Boundary terms in a cluster bound for the Hubbard model with exchange on the Cairo pentagonal lattice at n = 1

Spin-½ electrons move on an infinite two-dimensional lattice with sites A, B, C, D, E and F in each cell. Each cell's bonds, with the far end's cell offset in brackets, are of two types:
  α: A–C, A–E, B–D, B–E, B–F(1,0), D–A(1,0), B–C(0,1), F–A(0,1)
  β: C–D, E–F
Coordination numbers are 4 for A and B, and 3 for C, D, E and F.

  H = Σ_bonds [−t T_ij + J S_i·S_j] + Σ_sites U d_i,

with T_ij = Σ_σ (c†_iσ c_jσ + h.c.), n_i = n_i↑ + n_i↓, d_i = n_i↑ n_i↓ and S_i the spin at i. Here t = 1, J = 0.4 and U = 4. There is n = 1 electron per site, and e is the ground-state energy per site.

Take the cluster A00 B00 C00 D00 E00 F00, with sites numbered 1 to 6 in that order. Sites are named by position, so B10 is site B of cell (1,0). Which equalities between the means of equivalent operators raise its lower bound on e most, starting from equal weights?

Bounds are rounded outwards (lower ones down, upper ones up). Gaps and percentages come from the printed numbers.

Averaging a ground state over the lattice's symmetries keeps its energy and gives equivalent terms equal means. The equivalent sites are A ~ B and C ~ D ~ E ~ F. So if a cluster operator h has the same total coefficient, for each type of term, as one cell of H − μ Σ n_i, then 6e − 6μ = ⟨h⟩, which is at least the lowest level λ of h over all sectors of particle number and Sᶻ. Each bound has its own best μ, and a cluster's means refer to a mixture of the lowest states of h with the right density. The cluster has the bonds α 13 15 24 25, β 34 56. Equal weights give
  h = −2(T_13 + T_15 + T_24 + T_25) − (T_34 + T_56) + 4(d_1 + d_2 + d_3 + d_4 + d_5 + d_6) + 0.8(S_1·S_3 + S_1·S_5 + S_2·S_4 + S_2·S_5) + 0.4(S_3·S_4 + S_5·S_6) − μ[(n_1 + n_2 + n_3 + n_4 + n_5 + n_6)],
and e ≥ −1.4807 at μ ≈ 0.35. The largest sector has 400 states. Some of the means that should agree are (uncertified)
  d_3 0.129, d_5 0.135, d_6 0.050;
  T_13 1.528, T_15 0.854;
  S_1·S_3 −0.434, S_1·S_5 −0.148;
  T_34 0.305, T_56 1.072;
  S_3·S_4 0.014, S_5·S_6 −0.401;
  n_3 1.000, n_5 0.982, n_6 0.964.

Upper bounds come from trial states. Uncorrelated sites, filled at random so as to minimize just the on-site terms, have energy 0. A Hartree–Fock state in a doubled cell (local spins up to 0.36, hardly any net spin) gives e ≤ −0.7578. Separate strips holding 9/10 of the bonds, in matrix-product states of bond dimension 120, give e ≤ −0.8030. A gap is the distance from a lower bound to −0.8030, relative to the energy 0.8030 gained over the uncorrelated sites.

If operators O₁ and O₂ are equivalent in the lattice, a multiple of O₁ − O₂ may be added to h, and the best one forces ⟨O₁⟩ = ⟨O₂⟩. Below, operators are averaged over the permutations generated by (1 2)(3 4). We write X_ij = Σ_σ (c†_iσ c_jσ + h.c.) n_i,−σ, Y_ij = Σ_σ (c†_iσ c_jσ + h.c.)(n_i,−σ − n_j,−σ)² and S_ij = ½ c†_i σ c_j + h.c. (σ being the Pauli matrices). For the five types of operator whose means disagree most, among simple ones on up to three orbitals, imposing just the most violated relation gives
  Y_13 − Y_15, with mean 0.769: e ≥ −1.3852;
  T_56 − T_34, with mean 0.767: e ≥ −1.4336;
  Y_56 − Y_34, with mean 0.736: e ≥ −1.4235;
  n_3 T_24 − n_6 T_15, with mean 0.734: e ≥ −1.4135;
  n_1 T_56 − n_1 T_34, with mean 0.715: e ≥ −1.4431.
Each step below makes such trials and keeps the best, reoptimizing all coefficients. An arrow is a translation, and ~ another symmetry.
step | O₁ | O₂ | their sites | ⟨O₁⟩, ⟨O₂⟩ before | both after | lower bound | its rise as a share of the starting gap
1 | Y_13 | Y_15 | A00 C00 ~ A00 E00 | 1.387, 0.618 | 0.938 | −1.3852 | 14%
2 | T_16 | T_14 | A00 F00 ~ A00 D00 | 0.056, −0.378 | −0.091 | −1.3351 | 7.4%
3 | n_1 S_3·S_4 | n_1 S_5·S_6 | A00 C00 D00 ~ A00 E00 F00 | −0.008, −0.239 | −0.198 | −1.3229 | 1.8%
4 | n_6 d_5 | n_5 d_6 | F00 E00 ~ E00 F00 | 0.164, 0.018 | 0.119 | −1.2797 | 6.4%
5 | n_6 T_15 | n_3 T_24 | F00 A00 E00 ~ C00 B00 D00 | 1.154, 0.966 | 1.031 | −1.2704 | 1.4%
6 | X_32 | X_61 | C00 B00 ~ F00 A00 | 0.001, −0.086 | −0.026 | −1.2641 | 0.9%
7 | X_56 | X_65 | E00 F00 ~ F00 E00 | 0.442, 0.286 | 0.342 | −1.2587 | 0.8%
8 | n_6 | n_5 | F00 ~ E00 | 1.034, 0.941 | 0.999 | −1.2533 | 0.8%
9 | S_3·S_14 | S_5·S_16 | C00 A00 D00 ~ E00 A00 F00 | −0.118, −0.193 | −0.160 | −1.2509 | 0.4%
10 | d_5 | d_3 | E00 ~ C00 | 0.149, 0.094 | 0.123 | −1.2363 | 2.2%
11 | X_34 | X_56 | C00 D00 ~ E00 F00 | 0.450, 0.333 | 0.382 | −1.2241 | 1.8%
12 | n_5 S_1·S_6 | n_3 S_1·S_4 | E00 A00 F00 ~ C00 A00 D00 | 0.093, −0.004 | −0.005 | −1.2194 | 0.7%
13 | X_31 | X_51 | C00 A00 ~ E00 A00 | 0.521, 0.455 | 0.467 | −1.2149 | 0.7%
14 | S_1·S_34 | S_1·S_56 | A00 C00 D00 ~ A00 E00 F00 | 0.041, −0.003 | 0.010 | −1.2135 | 0.2%
15 | S_3·S_24 | S_6·S_15 | C00 B00 D00 ~ F00 A00 E00 | 0.017, −0.011 | −0.001 | −1.2121 | 0.2%

At step 10 the largest mismatch, 0.069 between n_5 S_1·S_6 and n_3 S_1·S_4, would have gained 0.0011, against 0.0146 for the one kept. Steps 1, 2, 3, 4, 5, 6, 7, 9, 11, 12, 13, 14 and 15 bring in operators that h did not contain. Rounded to three decimals, the final certificate, at μ = 1.775, adds to h
  0.858(Y_13 − Y_15) + 1.113(T_16 − T_14) + 0.437(n_1 S_3·S_4 − n_1 S_5·S_6) + 3.741(n_6 d_5 − n_5 d_6) − 0.563(n_6 T_15 − n_3 T_24) − 0.114(X_32 − X_61) + 0.94(X_56 − X_65) + 2.191(n_6 − n_5) + 1.212(S_3·S_14 − S_5·S_16) + 5.942(d_5 − d_3) + 1.126(X_34 − X_56) + 0.5(n_5 S_1·S_6 − n_3 S_1·S_4) + 0.588(X_31 − X_51) + 0.458(S_1·S_34 − S_1·S_56) + 0.604(S_3·S_24 − S_6·S_15).
With 0, 1, 2, … electrons the lowest levels are about 0.00, −6.57, −12.83, −15.40, −17.70, −17.922, −17.922, −17.922, −17.922, −17.880, −15.96, −9.29, 2.70. The proved minimum gives e ≥ [−17.9225 + 1.775 × 6]/6 ≥ −1.2121.

Optimizing the weights of H's terms imposes 8 relations and gives −1.2826. Whole families, with P_ij = c†_i↑ c†_i↓ c_j↓ c_j↑ + h.c. and R_kij = c†_k↑ c†_k↓ (c_i↓ c_j↑ + c_j↓ c_i↑) + h.c., add to that:
family | more relations | lower bound | share of that gap closed
+ T_ij | 1 | −1.2388 | 9.1%
+ n_k T_ij | 3 | −1.2443 | 8.0%
+ S_k·S_ij | 3 | −1.2497 | 6.9%
+ Y_ij | 3 | −1.2541 | 5.9%
+ X_ij | 6 | −1.2563 | 5.5%
+ R_kij | 3 | −1.2640 | 3.9%
+ d_k T_ij | 3 | −1.2724 | 2.1%
+ P_ij | 3 | −1.2747 | 1.6%
+ n_i d_j | 6 | −1.2776 | 1.0%
+ n_i n_j | 3 | −1.2778 | 1.0%
+ n_k S_i·S_j | 3 | −1.2783 | 0.9%
+ S_i·S_j | 1 | −1.2791 | 0.7%
+ d_k S_i·S_j | 3 | −1.2792 | 0.7%
+ d_i d_j | 3 | −1.2818 | 0.2%
+ n_k n_i n_j | 1 | −1.2819 | 0.1%
+ the families on up to two orbitals together | 26 | −1.2125 | 15%
+ the families on up to three orbitals together | 45 | −1.1951 | 18%
The first eight families' largest mismatches at the optimized weights are T_16 0.099 against T_14 −0.256; n_5 T_16 −0.056 against n_3 T_14 −0.411; S_3·S_14 −0.146 against S_5·S_16 −0.258; Y_16 0.039 against Y_14 −0.137; X_16 0.098 against X_14 −0.112; R_156 0.037 against R_134 −0.065; d_5 T_16 −0.059 against d_3 T_14 −0.107; P_14 −0.002 against P_16 −0.044.
The last row took 2 s from a warm start, and the 15 chosen relations reach 94% of its gain over their starting point.

The gap 0.3921 of the best bound splits among the terms of H by the difference of their uncertified means:
term | coefficient per site | mean in the bound | in the best trial state | part of the gap
d_i on A and B | 4/3 | 0.1291 | 0.1006 | −0.038
d_i on C, D, E and F | 8/3 | 0.1284 | 0.0943 | −0.091
T_ij on α bonds | −4/3 | 0.9762 | 0.5779 | 0.531
S_i·S_j on α bonds | 8/15 | −0.2510 | −0.1666 | 0.045
T_ij on β bonds | −1/3 | 0.7552 | 0.8611 | −0.035
S_i·S_j on β bonds | 2/15 | −0.1678 | −0.3171 | −0.020

Result: −1.1951 ≤ e ≤ −0.8030, a gap of 49%. The lower bound comes from adding the families on up to three orbitals together, by a separate certificate that is not shown. The best mean-field energy found, −0.7578, is too high by 0.0452 to 0.4373.